Relaxation rate of a birth–death process with cooperatively repressed production

A count n = 0, 1, 2, … rises by one at rate b(n) = 0.5n(n − 1) + 20/(n² + 25) (pairwise autocatalysis + cooperatively repressed production) and falls by one at rate d(n) = n + 0.1n(n − 1) + 0.1n(n − 1)(n − 2) (decay + pairwise competition + three-body loss). Bound the generator's gap Δ, with no cut-off on n.

Bounds are rounded outwards (lower ones down, upper ones up). Percentages come from the printed bounds.

For any observable f, the differences f(n+1) − f(n) decay under a tridiagonal matrix whose row n is −d(n), a(n) = b(n) + d(n+1), −b(n+1). Constants drop out, so its lowest level is Δ. A positive trial vector with successive ratios v(n) gives Chen's Barta-type bound Δ ≥ inf κ(n), κ = a(n) − d(n)/v(n−1) − b(n+1)v(n).
With v = 1, κ = (3n⁶ − 5n⁵ + 141n⁴ − 391n³ + 1910n² − 6250n + 6700)/[10(n² + 25)(n² + 2n + 26)], and runs 67/65, 0.280, 50/493, 0.500, 61/41, 3.07, …. Its least value is at n = 2, so Δ ≥ 50/493.

From π(n+1)/π(n) = b(n)/d(n+1), the equilibrium π runs 0.436, 0.348, 0.122, 0.049, 0.023, 0.012, 0.0057, 0.0027, …, with median 1. Hardy's inequality gives Δ ≥ 1/(4B), where B is the largest product of a tail's probability and the resistance Σ1/(πb) between it and the median. From the unrounded π, the largest on each side are 1/b(0) = 5/4 for n = 0 and 0.0942 × 8.59 for n ≥ 3. So Δ ≥ 1/(4 × 1.25) ≥ 0.200.

To force κ ≥ x, take p(n) = b(n+1)v(n) from the pivots p(n) = a(n) − x − b(n)d(n)/p(n−1). Long values of b, d and a are shown to five digits, but used unrounded:
n | b | d | a | p at x = 0.8, rounded down | at 0.82, up
0 | 0.8 | 0 | 1.8 | 1 | 0.98
1 | 10/13 | 1 | 193/65 | 1.4 | 1.37
2 | 49/29 | 2.2 | 854/145 | 2.43 | 2.36
3 | 61/17 | 4.2 | 951/85 | 4.18 | 3.99
4 | 266/41 | 7.6 | 799/41 | 6.89 | 6.32
5 | 10.4 | 13 | 31.4 | 10.9 | 9.19
6 | 935/61 | 21 | 47.528 | 17.1 | 11.7
7 | 787/37 | 32.2 | 68.470 | 27.6 | 9.12
8 | 2512/89 | 47.2 | 94.825 | 45.7 | −52
9 | 1918/53 | 66.6 | 6741/53 | – | –
As p(8) ≥ b(9), continue with v = 1. Then κ(9 + j) − 0.8 ≥ (3j⁶ + 157j⁵ + 3553j⁴ + 44071j³ + 313946j² + 1208170j + 1938300)/[10(j² + 18j + 106)(j² + 20j + 125)] ≥ 0, so Δ ≥ 0.8. The pivot −52 shows that a finite block has a level at or below 0.82, so Δ ≤ 0.82.

The same two tests, with x optimized:
pivots kept | tail v | Δ ≥ | Δ ≤ | width over the best upper bound | seconds
2 | 1 | 0.101 | 1.34 | 153% | 0.2
4 | 1 | 0.446 | 0.968 | 64% | 0.2
6 | 1 | 0.724 | 0.852 | 16% | 0.2
9 | 1 | 0.8080 | 0.8141 | 0.75% | 0.2
11 | 1 | 0.81064 | 0.81132 | 0.084% | 0.2
13 | 1 | 0.810881 | 0.810942 | 0.0075% | 0.2
15 | 1 | 0.810899 | 0.810904 | <0.001% | 0.2

So 0.810899 ≤ Δ ≤ 0.810904, a width of under 0.001% of the upper bound. Hardy reaches 25% of that bound, and v = 1 reaches 13%. The test function n has ⟨b⟩/Var n ≈ 1.48/1.51, about 1.21 times that bound (uncertified).